A two-dimensional donor in a disc with a magnetic field: Temple and Lehmann bounds

In effective atomic units, H = ½(−i∇ + A)² − 1/r acts in the 2D continuum region r < 0.5, with ψ = 0 at r = 0.5. The vector potential A_φ = 4r describes a uniform field B = 8. States go as e^(imφ). Enclose E, the lowest level with m = 0. Levels are counted within that sector.

Bounds, including intermediate ones, are rounded outwards (lower ones down, upper ones up). Gaps and percentages come from the printed numbers.

If E < ρ ≤ E₂, the second level, then (H − E)(H − ρ) ≥ 0. That gives Temple's E ≥ ⟨H⟩ − variance/(ρ − ⟨H⟩) whenever ⟨H⟩ < ρ. Here ½(m/r + A_φ)² = 8r². The term 8r² is at least 0. Removing the wall at r = 0.5 lowers every level, to the Coulomb level n = 3/2, so E₂ ≥ −1²/(2·1.5²) ≥ −0.2223. A share 0.18 of the kinetic energy holds −1/r above its level n = 1/2, −2/0.18. The other 0.82 sees the empty cavity, whose second level exceeds 60.94, so E₂ ≥ 0.82·60.94 − 2/0.18 ≥ 38.85. Rounding down, take ρ = 38.

Put r = ½x and write the radial function as f(x). On 0 < x < 1,
  Hf = [−2x f″ − 2f′ − (2 − 2x³)f]/x.
The measure is x dx, and f needs f(1) = 0. In two dimensions ⟨H²⟩ diverges without the cusp f′(0) = −f(0), so that is imposed too. The first three basis functions are
  f₁ = 1 − x,  Hf₁ = 2 + 2x² − 2x³
  f₂ = x² − x³,  Hf₂ = −8 + 16x + 2x² + 2x⁴ − 2x⁵
  f₃ = x³ − x⁴,  Hf₃ = −18x + 30x² + 2x³ + 2x⁵ − 2x⁶
i, j | ⟨fᵢ, fⱼ⟩ | ⟨fᵢ, Hfⱼ⟩ | ⟨Hfᵢ, Hfⱼ⟩
1, 1 | 1/12 | 11/30 | 509/210
1, 2 | 1/60 | 47/420 | 521/126
2, 2 | 1/168 | 47/252 | 57628/3465
1, 3 | 1/105 | 47/630 | 14482/3465
2, 3 | 1/252 | 61/396 | 269482/15015
3, 3 | 1/360 | 478/3465 | 632209/30030

Alone, f₁ has ⟨H⟩ = 22/5 ≈ 4.4000 and variance 9.726. Subtracting 9.726/33.6 ≈ 0.2895 gives E ≥ 4.110.
The 2×2 secular equation 231ε² − 14812ε + 59126 = 0 has roots 4.2771 and 59.845 (rounded up), so E ≤ 4.2771. Lehmann's vector, which maximizes the Temple bound, is near
  f = 9f₁ − 2f₂ = 9 − 9x − 2x² + 2x³,
  Hf = 34 − 32x + 14x² − 18x³ − 4x⁴ + 4x⁵,
with ⟨H⟩ = 33286/7779 ≈ 4.278956 and variance 0.1552. Subtracting 0.1552/33.72 ≈ 0.004603 gives E ≥ 4.27435.
The 3×3 secular equation ε³ − 229.4545ε² + 10065.01ε − 38923.63 ≈ 0 has roots 4.2764, 52.805 and 172.38 (rounded up), so E ≤ 4.2764. Lehmann's vector is near
  f = 38f₁ − 12f₂ + 3f₃ = 38 − 38x − 12x² + 15x³ − 3x⁴,
  Hf = 172 − 246x + 142x² − 70x³ − 24x⁴ + 30x⁵ − 6x⁶,
with ⟨H⟩ ≈ 4.2763832 and variance 0.007462. Subtracting 0.007462/33.72 ≈ 0.0002213 gives E ≥ 4.276161.

More polynomials close the gap, which is given relative to Δ = E₂ − E ≈ 48.4:
functions | Ritz upper | Temple with Ritz's vector | Lehmann lower | gap/Δ | seconds
1 | 4.41 | 4.11 | 4.11 | 0.0062 | 0.001
2 | 4.2771 | 4.2697 | 4.2744 | 5.6e-5 | 0.003
3 | 4.27636 | 4.27603 | 4.27616 | 4.1e-6 | 0.004
4 | 4.2763291 | 4.2763219 | 4.2763254 | 7.6e-8 | 0.005

The lower bound that each floor gives, with three functions (the last is min Hψ/ψ for a polynomial with one node):
floor | ρ | Lehmann
free atom | −0.2223 | no bound
shared kinetic energy | 38.85 | 4.276170
local energy | 52.7 | 4.276263
At ρ = 38, raising the lower bound from 4.27616 to 4.2763254 closes 83% of the 3-function gap.

Local-energy bounds on the lowest level at five values of m:
m | lower | upper
1 | 29.861 | 29.862
0 | 4.276 | 4.277
−1 | 21.861 | 21.862
−2 | 42.100 | 42.101
−3 | 67.196 | 67.197
So E lies below every level of m = 1, −1, −2 and −3.